Effective mass along ∇x from the ground state's density, in a tetragonal lattice with space group P4₃22

In the infinite continuum, H = −∇² + (∇²√ρ)/√ρ has ground state √ρ, where

ρ = 1 − 0.3 C₁ − 0.5 C₂
C₁ = cos x + cos y
C₂ = cos x sin y cos z + sin x cos y sin z

The coordinates are the phases of the reciprocal basis vectors, in which ∇² = ∂x² + ∂y² + 0.75∂z². For small k along ∇x the lowest band is φ|k|². Bound φ = m/m*, which is also a mean-field condensate's superfluid fraction at this density.

Bounds are rounded outwards (lower ones down, upper ones up). Percentages come from the printed numbers.

For periodic u, the state √ρ exp(iκ(x + u)) has energy κ²J, where J = ⟨ρ|∇(x + u)|²⟩ is a mean over the cell. The best u is exact to order κ², so φ = min J. Subdividing the cell proves 0.11 ≤ ρ ≤ 1.89, so φ ≥ 0.11. By Cauchy–Schwarz, any conserved current also gives a lower bound. A uniform one gives φ ≥ 1/⟨1/ρ⟩ ≥ 0.77, and straight streamlines (Leggett) the mean of each line's harmonic mean, φ ≥ 0.87. At fixed x, ρ averages to 1 − 0.3 cos x, so the best u(x) gives the harmonic mean of that, φ ≤ 0.954.

Any u has a residual r = ∇·ρ∇(x + u), and correcting it would lower J by exactly ⟨r (−∇·ρ∇)⁻¹ r⟩. Replacing ρ there by its extremes puts the minimum between J − R/0.11 and J − R/1.89, where R = ⟨r (−∇²)⁻¹ r⟩. These 16 waves are needed, with −∇²f = tf:

wave | t | mean square
f₁ = sin x | 1 | 1/2
f₂ = sin x sin y cos z | 2.75 | 1/8
f₃ = cos x cos y sin z | 2.75 | 1/8
f₄ = cos x sin z | 1.75 | 1/4
f₅ = cos y sin z | 1.75 | 1/4
f₆ = sin x cos y | 2 | 1/4
f₇ = sin 2x | 4 | 1/2
f₈ = sin 2x sin y cos z | 5.75 | 1/8
f₉ = cos 2x cos y sin z | 5.75 | 1/8
f₁₀ = sin x sin 2y cos z | 5.75 | 1/8
f₁₁ = cos x cos 2y sin z | 5.75 | 1/8
f₁₂ = sin 2x cos 2z | 7 | 1/4
f₁₃ = sin 2y sin 2z | 7 | 1/4
f₁₄ = sin 2x cos 2y | 8 | 1/4
f₁₅ = cos 2x sin 2y sin 2z | 11 | 1/8
f₁₆ = sin 2x cos 2y cos 2z | 11 | 1/8

∇x·∇C₁ = −f₁ and ∇x·∇C₂ = −f₂ + f₃. So u = 0 has r = 0.3 f₁ + 0.5 f₂ − 0.5 f₃ and R = 0.3²×(1/2)/1 + 0.5²×(1/8)/2.75 + 0.5²×(1/8)/2.75 ≈ 0.06773, giving 0.384 ≤ φ ≤ 0.965, which gains nothing from below. Next vary u in f₁, f₂ and f₃.

−∇·(C₁∇f₁) = f₆ + f₇
−∇·(C₂∇f₁) = f₈ − f₉
−∇·(C₁∇f₂) = (15/8) f₈ + (15/8) f₁₀
−∇·(C₂∇f₂) = (1/4) f₇ + (7/16) f₁₂ + (7/16) f₁₃ − (1/2) f₁₄ − (11/16) f₁₅ − (11/16) f₁₆
−∇·(C₁∇f₃) = (7/8) f₄ + (7/8) f₅ + (15/8) f₉ + (15/8) f₁₁
−∇·(C₂∇f₃) = (1/4) f₇ − (7/16) f₁₂ + (7/16) f₁₃ + (1/2) f₁₄ + (11/16) f₁₅ − (11/16) f₁₆

With coefficients c₁, c₂ and c₃, J = 1 − 0.3 c₁ − 0.125 c₂ + 0.125 c₃ + 0.5 c₁² + 0.34375 c₂² + 0.34375 c₃². Near its minimum, u = 0.3 f₁ + 0.18 f₂ − 0.18 f₃ has J ≈ 0.9323 and
r = 0.005 f₂ − 0.005 f₃ − 0.04725 f₄ − 0.04725 f₅ + 0.09 f₆ + 0.09 f₇ + 0.25125 f₈ − 0.25125 f₉ + 0.10125 f₁₀ − 0.10125 f₁₁ + 0.07875 f₁₂ − 0.09 f₁₄ − 0.12375 f₁₅.
Then R ≈ 0.00650 (its largest parts being 21% from f₉, 21% from f₈ and 16% from f₇), so 0.873 ≤ φ ≤ 0.929. The best u has the symmetry of ∇x·∇ρ, and all such waves up to a cutoff give:

symmetrized waves in u | J ≤ | φ ≥ | φ ≤ | width/(1 − φ) | time
7 with t ≤ 2.75 | 0.931 | 0.883 | 0.928 | 58% | 6 ms
16 with t ≤ 5 | 0.930 | 0.890 | 0.928 | 49% | 0.8 ms
37 with t ≤ 9.75 | 0.9245 | 0.9166 | 0.9241 | 9.7% | 6 ms
84 with t ≤ 16.75 | 0.9234 | 0.9218 | 0.9233 | 1.9% | 2 ms
187 with t ≤ 28.75 | 0.92313 | 0.92284 | 0.92311 | 0.35% | 10 ms
415 with t ≤ 49 | 0.923072 | 0.923037 | 0.923070 | 0.043% | 23 ms

So 1.083341 ≤ m*/m ≤ 1.083381. Second order in ρ − 1 gives 1 − 0.06773, which is provably too high, by about 12% of 1 − φ. Along ∇z, φ lies in [0.9806, 0.9807], so that direction is lighter.

Changing the modulation gives:

ρ | second order | certified φ
1 − 0.15 C₁ − 0.25 C₂ | 0.9831 | [0.9826, 0.9827]
1 − 0.5 C₂ | 0.9773 | [0.9765, 0.9766]
1 − 0.3 C₁ | 0.9550 | [0.9526, 0.9527]